Closed-walk bounds for the Kitaev model on the star lattice, K = (1, 2)

Spins 1/2, with their three Pauli matrices Γ, sit on the infinite star lattice (3.12²). Its 2D cell has six sites (A1 to A6), and A6(0,−1) is A6 shifted by (0,−1) cells. Each cell's nine bonds form two symmetry classes:
class 1, K₁ = 1: A1–A2, A1–A3, A2–A3, A4–A5, A4–A6, A5–A6 (making triangles)
class 2, K₂ = 2: A1–A6(0,−1), A2–A4, A3–A5(−1,0) (making dimers)
A site uses a different Γ for each of its bonds in H = Σ K ΓᵢΓⱼ. Bound the ground-state energy per site, e, without assuming a flux sector.

Bounds are rounded outwards (lower ones down, upper ones up), and any percentage after “over” down. Gaps come from the printed bounds.

Kitaev's mapping turns H into free Majorana fermions with conserved bond signs uᵢⱼ = −uⱼᵢ = ±1. For the best signs, e = −⟨|ε|⟩/2, averaged over the eigenvalues ε of Mᵢⱼ = iKuᵢⱼ. Row sums show |ε| ≤ 4. The moments μₙ = ⟨εⁿ⟩ count closed walks, and odd loops cancel against their reverses. Let w₁, w₂, w₃, w₄, w₅, w₆, w₇ be the mean product of iu around these loops, from −1 (π flux) to 1:
w₁: A1–A2–A4–A5–A3(1,0)–A1(1,0)–A6(1,−1)–A4(1,−1)–A2(1,−1)–A3(1,−1)–A5(0,−1)–A6(0,−1), one dodecagon a cell
w₂: A1–A3–A2–A4–A5–A3(1,0)–A2(1,0)–A1(1,0)–A6(1,−1)–A4(1,−1)–A2(1,−1)–A3(1,−1)–A5(0,−1)–A6(0,−1), six 14-site loops a cell
w₃: A1–A3–A2–A4–A6–A5–A3(1,0)–A1(1,0)–A6(1,−1)–A4(1,−1)–A2(1,−1)–A3(1,−1)–A5(0,−1)–A6(0,−1), six 14-site loops a cell
w₄: A1–A2–A4–A5–A3(1,0)–A2(1,0)–A1(1,0)–A6(1,−1)–A4(1,−1)–A2(1,−1)–A3(1,−1)–A5(0,−1)–A4(0,−1)–A6(0,−1), three 14-site loops a cell
w₅: A1–A3–A2–A4–A6–A5–A3(1,0)–A2(1,0)–A1(1,0)–A6(1,−1)–A4(1,−1)–A2(1,−1)–A1(1,−1)–A3(1,−1)–A5(0,−1)–A6(0,−1), six 16-site loops a cell
w₆: A1–A3–A2–A4–A6–A5–A3(1,0)–A2(1,0)–A1(1,0)–A6(1,−1)–A4(1,−1)–A2(1,−1)–A3(1,−1)–A5(0,−1)–A4(0,−1)–A6(0,−1), six 16-site loops a cell
w₇: A1–A3–A2–A4–A6–A5–A3(1,0)–A1(1,0)–A6(1,−1)–A5(1,−1)–A4(1,−1)–A2(1,−1)–A1(1,−1)–A3(1,−1)–A5(0,−1)–A6(0,−1), three 16-site loops a cell
With ΣK² = 6 at A1,
  μ₂ = 6
  μ₄ = 54
  μ₆ = 562
  μ₈ = 6262
  μ₁₀ = 72546
  μ₁₂ = 861958 + 256w₁
  μ₁₄ = 10425554 + 12544w₁ + 1792w₂ + 1792w₃ + 896w₄
  μ₁₆ = 127790486 + 375808w₁ + 102400w₂ + 102400w₃ + 51200w₄ + 2048w₅ + 2048w₆ + 1024w₇

Cauchy–Schwarz gives e ≥ −√μ₂/2 ≥ −1.2248. An even polynomial that touches t = |ε| from above at 3/2 and 7/2 uses more:
  53361 + 36892t² − 2192t⁴ + 64t⁶ − 84000t = (2t − 3)²(2t − 7)²(121 + 40t + 4t²) ≥ 0.
Averaging gives 84000⟨|ε|⟩ ≤ 192313 for any flux. So e ≥ −192313/168000 > −1.1448.

For a trial sector, take u = 1 along each bond as listed, but −1 on A2–A4, repeated in every cell. Then w₁ = −1, w₂ = 1, w₃ = 1, w₄ = 1, w₅ = −1, w₆ = −1 and w₇ = −1, and this sector has μ₄ = 54 and μ₆ = 562. Hölder's inequality gives e ≤ −√(μ₂³/μ₄)/2 ≤ −1.0000, and polynomials under |ε| of degree 8, 12, 16, 20 and 60 give −1.0866, −1.1107, −1.1233, −1.1252 and −1.1283. An uncertified band sum is −1.1284.

Any even polynomial above |ε| on [0, 4] bounds e from below once every loop is given its worst flux. A linear program picks one of each degree, and Sturm's theorem checks it. The last two columns describe the uncertified optimum.
degree | loop types | e ≥ | relative gap to −1.1283 | touches at t | w₁, w₂, w₃, w₄
2 | 0 | −1.2248 | 8.6% | 2.4 | –
4 | 0 | −1.1735 | 4.0% | 2.0, 4.0 | –
6 | 0 | −1.1432 | 1.3% | 1.5, 3.3 | –
8 | 0 | −1.1378 | 0.84% | 1.4, 3.1, 4.0 | –
10 | 0 | −1.1320 | 0.33% | 1.2, 2.5, 3.5 | –
12 | 1 | −1.1308 | 0.22% | 1.1, 2.4, 3.4, 4.0 | −1
14 | 4 | −1.1300 | 0.15% | 1.0, 2.2, 3.2, 3.6 | −1, 1, 1, 1
16 | 7 | −1.1298 | 0.13% | 1.0, 2.1, 3.0, 3.5, 4.0 | −1, 1, 1, 1
18 | 8 | −1.1293 | 0.089% | 0.9, 1.6, 2.4, 3.3, 3.6 | −1, 1, 1, 1
20 | 9 | −1.1291 | 0.071% | 0.9, 1.5, 2.4, 3.2, 3.6, 4.0 | −1, 1, 1, 1

The best lower bound is the table's entry for degree 20, from a separate polynomial that isn't printed. So −1.1291 ≤ e ≤ −1.1283. At degree 20, and using that two loops' signs can fix a third's, w₁ ≥ 0.35 would force e ≥ −1.1282, so over 32% of those dodecagons have π flux. Only w₁, w₂ and w₃ were tested in this way.